Order of two Bloch levels at M in a hexagonal lattice with plane group p6mm

A particle in the infinite continuum has H = −∇² + V, with

V = 0.1 C₁ − 0.05 C₂
C₁ = cos x + cos y + cos(x − y)
C₂ = cos(4x − 2y) + cos(2x − 4y) + cos(2x + 2y)

The coordinates are the phases bᵢ·r of the cell's reciprocal basis, so ∇² = ∂x² + ∂x∂y + ∂y², with energies in units of ħ²b₁²/2m. Reciprocal vectors G = (h, j) have integer entries, and |G|² = h² + hj + j².

At Bloch vector k = (1/2, 0), sector A is odd under (x, y) → (−x, −x + y) and (−x, −y). Sector B is even under (−x, −x + y) and (x, x − y). Bound their lowest levels, E_A and E_B, and Δ = E_B − E_A.

Bounds are rounded outwards (lower ones down, upper ones up), and each term in a sum's upper bound is rounded up. Percentages, and bounds on Δ for this V, come from the printed numbers.

Term by term V ≥ −(0.1×3 + 0.05×3) = −0.45, and subdividing the cell proves V ≥ v = −0.301.

Sector A has symmetrized waves of kinetic energy 0.25, 1.75, 2.25, …, of which six are needed.

function | kinetic energy t | mean square
f₁ = sin(x/2) | 0.25 | 1/2
f₂ = sin(3x/2 − y) + sin(x/2 + y) | 1.75 | 1
f₃ = sin(3x/2) | 2.25 | 1/2
f₄ = sin(7x/2 − 2y) + sin(3x/2 + 2y) | 9.25 | 1
f₅ = sin(5x/2 − 4y) − sin(3x/2 − 4y) | 12.25 | 1
f₆ = sin(9x/2 − 2y) + sin(5x/2 + 2y) | 15.25 | 1

C₁f₁ = −(1/2) f₁ + (1/2) f₂ + (1/2) f₃
C₂f₁ = −(1/2) f₄ + (1/2) f₅ + (1/2) f₆
Vf₁ = −0.05 f₁ + 0.05 f₂ + 0.05 f₃ + 0.025 f₄ − 0.025 f₅ − 0.025 f₆

So f₁ has energy θ = 0.25 − 0.05 = 0.2, and squared couplings (after normalization) w₂ = 0.05²×2 = 0.005, w₃ = 0.05² = 0.0025, w₄ = 0.025²×2 = 0.00125, w₅ = 0.025²×2 = 0.00125 and w₆ = 0.025²×2 = 0.00125. Orthogonal to f₁, H ≥ t + v ≥ 1.75 − 0.301 = 1.449. By the Schur complement, any E below 1.449 with Σ w/(t + v − E) ≤ θ − E is a lower bound. At E = 0.1942 the sum is 0.005/1.2548 + 0.0025/1.7548 + 0.00125/8.7548 + 0.00125/11.7548 + 0.00125/14.7548 ≤ 0.00399 + 0.00143 + 0.00015 + 0.00011 + 0.00009 = 0.00577, and θ − E = 0.0058, so E_A ≥ 0.1942. Temple's inequality, with variance Σw = 0.01125 and the second level at least 1.449, gives 0.2 − 0.01125/1.249 ≥ 0.1909. V averages 0 in f₂, so f₁ + u f₂ has energy (0.2 + 0.2 u + 3.5 u²)/(1 + 2 u²), and u = −0.032 gives E_A ≤ 0.1968.

Sector B starts at t = 0.25, 0.75, 1.75, …, of which seven are needed.

function | t | mean square
g₁ = cos(x/2) | 0.25 | 1/2
g₂ = cos(x/2 − y) | 0.75 | 1/2
g₃ = cos(3x/2 − y) + cos(x/2 + y) | 1.75 | 1
g₄ = cos(3x/2) | 2.25 | 1/2
g₅ = cos(7x/2 − 2y) + cos(3x/2 + 2y) | 9.25 | 1
g₆ = cos(5x/2 − 4y) + cos(3x/2 − 4y) | 12.25 | 1
g₇ = cos(9x/2 − 2y) + cos(5x/2 + 2y) | 15.25 | 1

C₁g₁ = (1/2) g₁ + g₂ + (1/2) g₃ + (1/2) g₄
C₂g₁ = (1/2) g₅ + (1/2) g₆ + (1/2) g₇
Vg₁ = 0.05 g₁ + 0.1 g₂ + 0.05 g₃ + 0.05 g₄ − 0.025 g₅ − 0.025 g₆ − 0.025 g₇

Here θ = 0.25 + 0.05 = 0.3, and w₂ = 0.1² = 0.01, w₃ = 0.05²×2 = 0.005, w₄ = 0.05² = 0.0025, w₅ = 0.025²×2 = 0.00125, w₆ = 0.025²×2 = 0.00125 and w₇ = 0.025²×2 = 0.00125. E must stay below 0.75 − 0.301 = 0.449. At E = 0.244 the sum is 0.01/0.205 + 0.005/1.205 + 0.0025/1.705 + 0.00125/8.705 + 0.00125/11.705 + 0.00125/14.705 ≤ 0.0488 + 0.0042 + 0.0015 + 0.0002 + 0.0002 + 0.0001 = 0.0550, and θ − E = 0.056, so E_B ≥ 0.244. Temple's inequality, with variance Σw = 0.02125, gives 0.3 − 0.02125/0.149 ≥ 0.157. V averages 0 in g₂, so g₁ + u g₂ has energy (0.3 + 0.2 u + 0.75 u²)/(1 + u²), and u = −0.21 gives E_B ≤ 0.279.

So far 0.0472 ≤ Δ ≤ 0.0848, which already puts A lower. Now let P project on a sector's n functions of least kinetic energy, listed above or not. Ritz's upper bound ignores the rest. Schur's lower bound keeps the couplings to them, but lowers V to −0.301 among them. Aronszajn's lowers W = V + 0.301 ≥ 0 to WP(PWP)⁻¹PW, and also bounds the second level, which Temple's inequality needs.

sector | n | Ritz (upper) | Schur | Aronszajn | Temple | (upper − best lower)/splitting | time
A | 1 | 0.2000 | 0.1942 | 0.1943 | 0.1911 | 7.1% | 4 ms
A | 3 | 0.19572 | 0.19537 | 0.19537 | 0.19326 | 0.44% | 4 ms
A | 7 | 0.19571 | 0.19537 | 0.19537 | 0.19327 | 0.43% | 4 ms
A | 16 | 0.19537918 | 0.19537888 | 0.19537888 | 0.19537555 | 0.00038% | 4 ms
B | 1 | 0.300 | 0.245 | 0.251 | 0.203 | 61% | 3 ms
B | 3 | 0.2768 | 0.2750 | 0.2750 | 0.2640 | 2.3% | 3 ms
B | 7 | 0.27557 | 0.27523 | 0.27523 | 0.26785 | 0.43% | 3 ms
B | 16 | 0.275324 | 0.275236 | 0.275236 | 0.272701 | 0.11% | 4 ms
B | 36 | 0.27523829 | 0.27523828 | 0.27523828 | 0.27523819 | 1.3×10⁻⁵% | 6 ms

Hence 0.07985910 ≤ Δ ≤ 0.07985941, and A is lower. Among all the levels at this k (uncertified), E_A is band 1 and E_B is band 2.

First-order perturbation theory gives Δ = 0.1. Second order gives 0.2 − 0.005/1.5 − 0.0025/2 − 0.00125/9 − 0.00125/12 − 0.00125/15 ≈ 0.19509 for A, which is provably too low, by about 0.36% of |Δ|. For B it gives 0.3 − 0.01/0.5 − 0.005/1.5 − 0.0025/2 − 0.00125/9 − 0.00125/12 − 0.00125/15 ≈ 0.27509, which is provably too low, by about 0.19% of |Δ|.

With λV in place of V, the two unrounded second-order sums predict Δ ≈ 0.1 λ − 0.02 λ².

λ | predicted | certified Δ
−1 | −0.120 | [−0.119, −0.118]
0.25 | 0.0238 | [0.0237, 0.0238]
0.5 | 0.0450 | [0.0449, 0.0450]
1 | 0.0800 | [0.0798, 0.0799]
2 | 0.120 | [0.124, 0.125]
4 | 0.0800 | [0.156, 0.157]